Order of two Bloch levels at k = (1/2, 0, −1/2) in a triclinic lattice with space group P1̄

A particle in the infinite continuum has H = −∇² + V, with

V = 0.5 C₁ + 0.3 C₂ + 0.3 C₃
C₁ = cos x
C₂ = cos z
C₃ = cos(x − y)

The coordinates are the phases bᵢ·r of the cell's reciprocal basis, so ∇² = ∂x² + 0.5∂x∂y + 0.25∂x∂z + 1.25∂y² + 0.75∂y∂z + 1.5∂z², with energies in units of ħ²b₁²/2m. Reciprocal vectors G = (h, j, l) have integer entries, and |G|² = h² + 0.5hj + 0.25hl + 1.25j² + 0.75jl + 1.5l².

At Bloch vector k = (1/2, 0, −1/2), sector A is odd under (x, y, z) → (−x, −y, −z). Sector B is even under (−x, −y, −z). Bound their lowest levels, E_A and E_B, and Δ = E_B − E_A.

Bounds are rounded outwards (lower ones down, upper ones up). Percentages, and bounds on Δ for this V, come from the printed numbers.

Term by term, V ≥ v = −(0.5×1 + 0.3×1 + 0.3×1) = −1.1.

Sector A has symmetrized waves of kinetic energy 0.5625, 0.6875, 1.3125, …, of which ten are needed.

function | kinetic energy t | mean square
f₁ = sin(x/2 − z/2) | 0.5625 | 1/2
f₂ = sin(x/2 + z/2) | 0.6875 | 1/2
f₃ = sin(x/2 − y + z/2) | 1.3125 | 1/2
f₄ = sin(x/2 − y − z/2) | 1.9375 | 1/2
f₅ = sin(3x/2 − z/2) | 2.4375 | 1/2
f₆ = sin(3x/2 + z/2) | 2.8125 | 1/2
f₇ = sin(3x/2 − y + z/2) | 2.9375 | 1/2
f₈ = sin(3x/2 − y − z/2) | 3.3125 | 1/2
f₉ = sin(x/2 − 3z/2) | 3.4375 | 1/2
f₁₀ = sin(x/2 + 3z/2) | 3.8125 | 1/2

C₁f₁ = −(1/2) f₂ + (1/2) f₅
C₂f₁ = (1/2) f₂ + (1/2) f₉
C₃f₁ = −(1/2) f₃ + (1/2) f₈
Vf₁ = −0.1 f₂ − 0.15 f₃ + 0.25 f₅ + 0.15 f₈ + 0.15 f₉
C₁f₂ = −(1/2) f₁ + (1/2) f₆
C₂f₂ = (1/2) f₁ + (1/2) f₁₀
C₃f₂ = −(1/2) f₄ + (1/2) f₇
Vf₂ = −0.1 f₁ − 0.15 f₄ + 0.25 f₆ + 0.15 f₇ + 0.15 f₁₀

So f₁ has energy θ = 0.5625, and squared couplings (after normalization) w₂ = 0.1² = 0.01, w₃ = 0.15² = 0.0225, w₅ = 0.25² = 0.0625, w₈ = 0.15² = 0.0225 and w₉ = 0.15² = 0.0225. Orthogonal to f₁ and f₂, H ≥ t + v ≥ 1.3125 − 1.1 = 0.2125. So E = 0.143 is a lower bound if the Schur complement of H − E on f₁ and f₂ is nonnegative. Each other function lowers that by at most the product of its couplings over t + v − E, which leaves 1/2 × [[a, b], [b, c]], with
a = 0.4195 − 0.0225/0.0695 − 0.0625/1.1945 − 0.0225/2.0695 − 0.0225/2.1945 ≥ 0.0223
c = 0.5445 − 0.0225/0.6945 − 0.0625/1.5695 − 0.0225/1.6945 − 0.0225/2.5695 ≥ 0.4502
b = −0.1
As a > 0 and ac ≥ b², E_A ≥ 0.143. From above, f₁ + u f₂ has energy (0.5625 − 0.2 u + 0.6875 u²)/(1 + u²), and u = 0.55 gives E_A ≤ 0.508.

Sector B starts at t = 0.5625, 0.6875, 1.3125, …, of which ten are needed.

function | t | mean square
g₁ = cos(x/2 − z/2) | 0.5625 | 1/2
g₂ = cos(x/2 + z/2) | 0.6875 | 1/2
g₃ = cos(x/2 − y + z/2) | 1.3125 | 1/2
g₄ = cos(x/2 − y − z/2) | 1.9375 | 1/2
g₅ = cos(3x/2 − z/2) | 2.4375 | 1/2
g₆ = cos(3x/2 + z/2) | 2.8125 | 1/2
g₇ = cos(3x/2 − y + z/2) | 2.9375 | 1/2
g₈ = cos(3x/2 − y − z/2) | 3.3125 | 1/2
g₉ = cos(x/2 − 3z/2) | 3.4375 | 1/2
g₁₀ = cos(x/2 + 3z/2) | 3.8125 | 1/2

C₁g₁ = (1/2) g₂ + (1/2) g₅
C₂g₁ = (1/2) g₂ + (1/2) g₉
C₃g₁ = (1/2) g₃ + (1/2) g₈
Vg₁ = 0.4 g₂ + 0.15 g₃ + 0.25 g₅ + 0.15 g₈ + 0.15 g₉
C₁g₂ = (1/2) g₁ + (1/2) g₆
C₂g₂ = (1/2) g₁ + (1/2) g₁₀
C₃g₂ = (1/2) g₄ + (1/2) g₇
Vg₂ = 0.4 g₁ + 0.15 g₄ + 0.25 g₆ + 0.15 g₇ + 0.15 g₁₀

Here θ = 0.5625, and w₂ = 0.4² = 0.16, w₃ = 0.15² = 0.0225, w₅ = 0.25² = 0.0625, w₈ = 0.15² = 0.0225 and w₉ = 0.15² = 0.0225. Keeping g₁ and g₂, with E = 0.05 below 1.3125 − 1.1:
a = 0.5125 − 0.0225/0.1625 − 0.0625/1.2875 − 0.0225/2.1625 − 0.0225/2.2875 ≥ 0.305
c = 0.6375 − 0.0225/0.7875 − 0.0625/1.6625 − 0.0225/1.7875 − 0.0225/2.6625 ≥ 0.55
b = 0.4
As a > 0 and ac ≥ b², E_B ≥ 0.05. From above, g₁ + u g₂ has energy (0.5625 + 0.8 u + 0.6875 u²)/(1 + u²), and u = −0.86 gives E_B ≤ 0.23.

So far −0.458 ≤ Δ ≤ 0.087, which leaves the order open. Now let P project on a sector's n functions of least kinetic energy, listed above or not. Ritz's upper bound ignores the rest. Schur's lower bound keeps the couplings to them, but lowers V to −1.1 among them. Aronszajn's lowers W = V + 1.1 ≥ 0 to WP(PWP)⁻¹PW, and also bounds the second level, which Temple's inequality needs.

sector | n | Ritz (upper) | Schur | Aronszajn | Temple | (upper − best lower)/splitting | time
A | 1 | 0.57 | −0.43 | −0.42 | no bound | 352% | 6 ms
A | 3 | 0.486 | 0.382 | 0.393 | −1.241 | 33% | 5 ms
A | 7 | 0.457 | 0.419 | 0.422 | 0.125 | 12% | 5 ms
A | 16 | 0.43504 | 0.43410 | 0.43414 | 0.41744 | 0.32% | 4 ms
A | 36 | 0.434316 | 0.434290 | 0.434290 | 0.433494 | 0.0092% | 6 ms
A | 81 | 0.43429341 | 0.43429328 | 0.43429328 | 0.43428719 | 4.6×10⁻⁵% | 13 ms
B | 1 | 0.57 | −0.57 | −0.43 | no bound | 356% | 4 ms
B | 3 | 0.209 | 0.117 | 0.129 | −0.146 | 28% | 4 ms
B | 7 | 0.184 | 0.137 | 0.142 | 0.068 | 15% | 4 ms
B | 16 | 0.15381 | 0.15301 | 0.15305 | 0.14899 | 0.27% | 5 ms
B | 36 | 0.153166 | 0.153142 | 0.153143 | 0.152932 | 0.0082% | 7 ms
B | 81 | 0.15314520 | 0.15314507 | 0.15314507 | 0.15314326 | 4.6×10⁻⁵% | 15 ms

Hence −0.28114834 ≤ Δ ≤ −0.28114808, and B is lower. Among all the levels at this k (uncertified), E_A is band 2 and E_B is band 1.

First-order perturbation theory gives Δ = 0, missing the splitting. Second order gives 0.5625 − 0.01/0.125 − 0.0225/0.75 − 0.0625/1.875 − 0.0225/2.75 − 0.0225/2.875 ≈ 0.403 for A, which is provably too low, by about 11% of |Δ|. For B it gives 0.5625 − 0.16/0.125 − 0.0225/0.75 − 0.0625/1.875 − 0.0225/2.75 − 0.0225/2.875 ≈ −0.797, which is provably too low, by about 338% of |Δ|.

By Hellmann–Feynman, ⟨C⟩ is a level's slope in that term's amplitude. Every term has mean 0 in f₁ and g₁. The means in the converged states are uncertified, and the last column is proved.

term | mean in state A | in state B | Δ without the term
C₁ | −0.52 | −0.60 | [−0.000001, 0.000001]
C₂ | 0.34 | −0.54 | [−0.000001, 0.000001]
C₃ | −0.23 | −0.21 | [−0.285, −0.284]